Order of two Bloch levels at K in a hexagonal lattice with plane group p6mm

A particle in the infinite continuum has H = −∇² + V, with

V = −0.6 C₁ − 0.4 C₂
C₁ = cos(2x − y) + cos(x − 2y) + cos(x + y)
C₂ = cos 2x + cos 2y + cos(2x − 2y)

The coordinates are the phases bᵢ·r of the cell's reciprocal basis, so ∇² = ∂x² + ∂x∂y + ∂y², with energies in units of ħ²b₁²/2m. Reciprocal vectors G = (h, j) have integer entries, and |G|² = h² + hj + j².

At Bloch vectors ±k, with k = (1/3, 1/3), sector A is even under (x, y) → (−x, −x + y) and (−x + y, y). Sector B is odd under (−x, −x + y) and (x, x − y). Bound their lowest levels, E_A and E_B, and Δ = E_B − E_A.

Bounds are rounded outwards (lower ones down, upper ones up), and each term in a sum's upper bound is rounded up. Percentages and bounds on Δ come from the printed numbers.

Term by term, V ≥ v = −(0.6×3 + 0.4×3) = −3.

Sector A has symmetrized waves of kinetic energy 1/3, 4/3, 7/3, …, of which six are needed.

function | kinetic energy t | mean square
f₁ = cos(2x/3 − y/3) + cos(x/3 − 2y/3) + cos(x/3 + y/3) | 1/3 | 3/2
f₂ = cos(4x/3 − 2y/3) + cos(2x/3 − 4y/3) + cos(2x/3 + 2y/3) | 4/3 | 3/2
f₃ = cos(5x/3 − 4y/3) + cos(5x/3 − y/3) + cos(4x/3 − 5y/3) + cos(4x/3 + y/3) + cos(x/3 − 5y/3) + cos(x/3 + 4y/3) | 7/3 | 3
f₄ = cos(7x/3 − 5y/3) + cos(7x/3 − 2y/3) + cos(5x/3 − 7y/3) + cos(5x/3 + 2y/3) + cos(2x/3 − 7y/3) + cos(2x/3 + 5y/3) | 13/3 | 3
f₅ = cos(8x/3 − 4y/3) + cos(4x/3 − 8y/3) + cos(4x/3 + 4y/3) | 16/3 | 3/2
f₆ = cos(8x/3 − 7y/3) + cos(8x/3 − y/3) + cos(7x/3 − 8y/3) + cos(7x/3 + y/3) + cos(x/3 − 8y/3) + cos(x/3 + 7y/3) | 19/3 | 3

C₁f₁ = (1/2) f₂ + (1/2) f₃ + (1/2) f₄ + (1/2) f₅
C₂f₁ = (1/2) f₃ + (1/2) f₄ + (1/2) f₆
Vf₁ = −0.3 f₂ − 0.5 f₃ − 0.5 f₄ − 0.3 f₅ − 0.2 f₆

So f₁ has energy θ = 1/3, and squared couplings (after normalization) w₂ = 0.3² = 0.09, w₃ = 0.5²×2 = 0.5, w₄ = 0.5²×2 = 0.5, w₅ = 0.3² = 0.09 and w₆ = 0.2²×2 = 0.08. W = V − v is nonnegative with mean 3 in f₁, so Cauchy–Schwarz gives W ≥ |Wf₁⟩⟨Wf₁|/⟨f₁, Wf₁⟩ (Aronszajn). This rank-one term lifts the lowest level of −∇² + v from −8/3 to at least E, for any E between that and the next level, −5/3, at which Σ w/(t + v − E) ≤ 3²/(E + 8/3) − 3. At E = −1.69 the left side is 0.09/(7/300) + 0.5/(307/300) + 0.5/(907/300) + 0.09/(1207/300) + 0.08/(1507/300) ≤ 3.858 + 0.489 + 0.166 + 0.023 + 0.016 = 4.552 and the right is at least 6.215, so E_A ≥ −1.69. V averages −0.2 in f₃, so f₁ + u f₃ has energy (1/3 − 2 u + (64/15) u²)/(1 + 2 u²), and u = 0.24 gives E_A ≤ 0.09.

Sector B starts at t = 1/3, 4/3, 7/3, …, of which eleven are needed.

function | t | mean square
g₁ = cos(2x/3 − y/3) − cos(x/3 + y/3) | 1/3 | 1
g₂ = cos(4x/3 − 2y/3) − cos(2x/3 + 2y/3) | 4/3 | 1
g₃ = cos(5x/3 − y/3) − cos(4x/3 + y/3) | 7/3 | 1
g₄ = cos(5x/3 − 4y/3) − cos(x/3 + 4y/3) | 7/3 | 1
g₅ = cos(4x/3 − 5y/3) − cos(x/3 − 5y/3) | 7/3 | 1
g₆ = cos(7x/3 − 2y/3) − cos(5x/3 + 2y/3) | 13/3 | 1
g₇ = cos(7x/3 − 5y/3) − cos(2x/3 + 5y/3) | 13/3 | 1
g₈ = cos(5x/3 − 7y/3) − cos(2x/3 − 7y/3) | 13/3 | 1
g₉ = cos(8x/3 − 4y/3) − cos(4x/3 + 4y/3) | 16/3 | 1
g₁₀ = cos(8x/3 − y/3) − cos(7x/3 + y/3) | 19/3 | 1
g₁₁ = cos(8x/3 − 7y/3) − cos(x/3 + 7y/3) | 19/3 | 1

C₁g₁ = (1/2) g₂ − (1/2) g₄ − (1/2) g₅ − (1/2) g₆ + (1/2) g₈ + (1/2) g₉
C₂g₁ = −(1/2) g₃ + (1/2) g₅ − (1/2) g₇ − (1/2) g₈ + (1/2) g₁₀ + (1/2) g₁₁
Vg₁ = −0.3 g₂ + 0.2 g₃ + 0.3 g₄ + 0.1 g₅ + 0.3 g₆ + 0.2 g₇ − 0.1 g₈ − 0.3 g₉ − 0.2 g₁₀ − 0.2 g₁₁

Here θ = 1/3, and w₂ = 0.3² = 0.09, w₃ = 0.2² = 0.04, w₄ = 0.3² = 0.09, w₅ = 0.1² = 0.01, w₆ = 0.3² = 0.09, w₇ = 0.2² = 0.04, w₈ = 0.1² = 0.01, w₉ = 0.3² = 0.09, w₁₀ = 0.2² = 0.04 and w₁₁ = 0.2² = 0.04. Now W has mean 3, and E = −1.69 lies between −8/3 and −5/3. The sum is 0.09/(7/300) + 0.14/(307/300) + 0.14/(907/300) + 0.09/(1207/300) + 0.08/(1507/300) ≤ 3.858 + 0.137 + 0.047 + 0.023 + 0.016 = 4.081, against 3²/(293/300) − 3 ≥ 6.215, so E_B ≥ −1.69. V averages 0.2 in g₂, so g₁ + u g₂ has energy (1/3 − 0.6 u + (23/15) u²)/(1 + u²), and u = 0.24 gives E_B ≤ 0.27.

So far −1.78 ≤ Δ ≤ 1.96, which leaves the order open. Now let P project on a sector's n functions of least kinetic energy, listed above or not. Ritz's upper bound ignores the rest. Schur's lower bound keeps the couplings to them, but lowers V to −3 among them. Aronszajn's lowers W = V + 3 ≥ 0 to WP(PWP)⁻¹PW, and also bounds the second level, which Temple's inequality needs.

sector | n | Ritz (upper) | Schur | Aronszajn | Temple | (upper − best lower)/splitting | time
A | 1 | 0.34 | −1.74 | −1.69 | no bound | 437% | 3 ms
A | 3 | −0.09 | −0.57 | −0.48 | −1.33 | 84% | 3 ms
A | 7 | −0.317 | −0.343 | −0.341 | −0.464 | 5.2% | 3 ms
A | 16 | −0.336349 | −0.336410 | −0.336408 | −0.337322 | 0.013% | 3 ms
A | 36 | −0.33640297 | −0.33640298 | −0.33640298 | −0.33640300 | 2.2×10⁻⁶% | 5 ms
B | 1 | 0.34 | −1.72 | −1.69 | no bound | 437% | 3 ms
B | 5 | 0.18 | 0.04 | 0.05 | −0.05 | 28% | 3 ms
B | 12 | 0.1302 | 0.1276 | 0.1277 | 0.1165 | 0.54% | 3 ms
B | 29 | 0.128505 | 0.128471 | 0.128471 | 0.128117 | 0.0073% | 4 ms
B | 64 | 0.12847712 | 0.12847711 | 0.12847711 | 0.12847704 | 2.2×10⁻⁶% | 8 ms

Hence 0.46488008 ≤ Δ ≤ 0.46488010, and A is lower. Among all the levels at this k (uncertified), E_A is band 1 and E_B is shared by bands 2 and 3.

First-order perturbation theory gives Δ = 0, missing the splitting. Second order gives 1/3 − 0.09/1 − 0.5/2 − 0.5/4 − 0.09/5 − 0.08/6 ≈ −0.163 for A, which is provably too high, by about 37% of |Δ|. For B it gives 1/3 − 0.09/1 − 0.14/2 − 0.14/4 − 0.09/5 − 0.08/6 ≈ 0.107, which is provably too low, by about 4.6% of |Δ|.

Against E_A ≈ −0.33640, at n = 7 the Ritz value, −0.31716, is 0.01924 too high and the Schur bound, −0.34243, is 0.00603 too low. The omitted part of the state has mean kinetic energy 10 and mean potential −0.7 (uncertified), where the bound assumes −3. Giving every omitted function the least of their kinetic energies, 28/3, makes the Schur bound −0.34665, which multiplies its error by 1.7.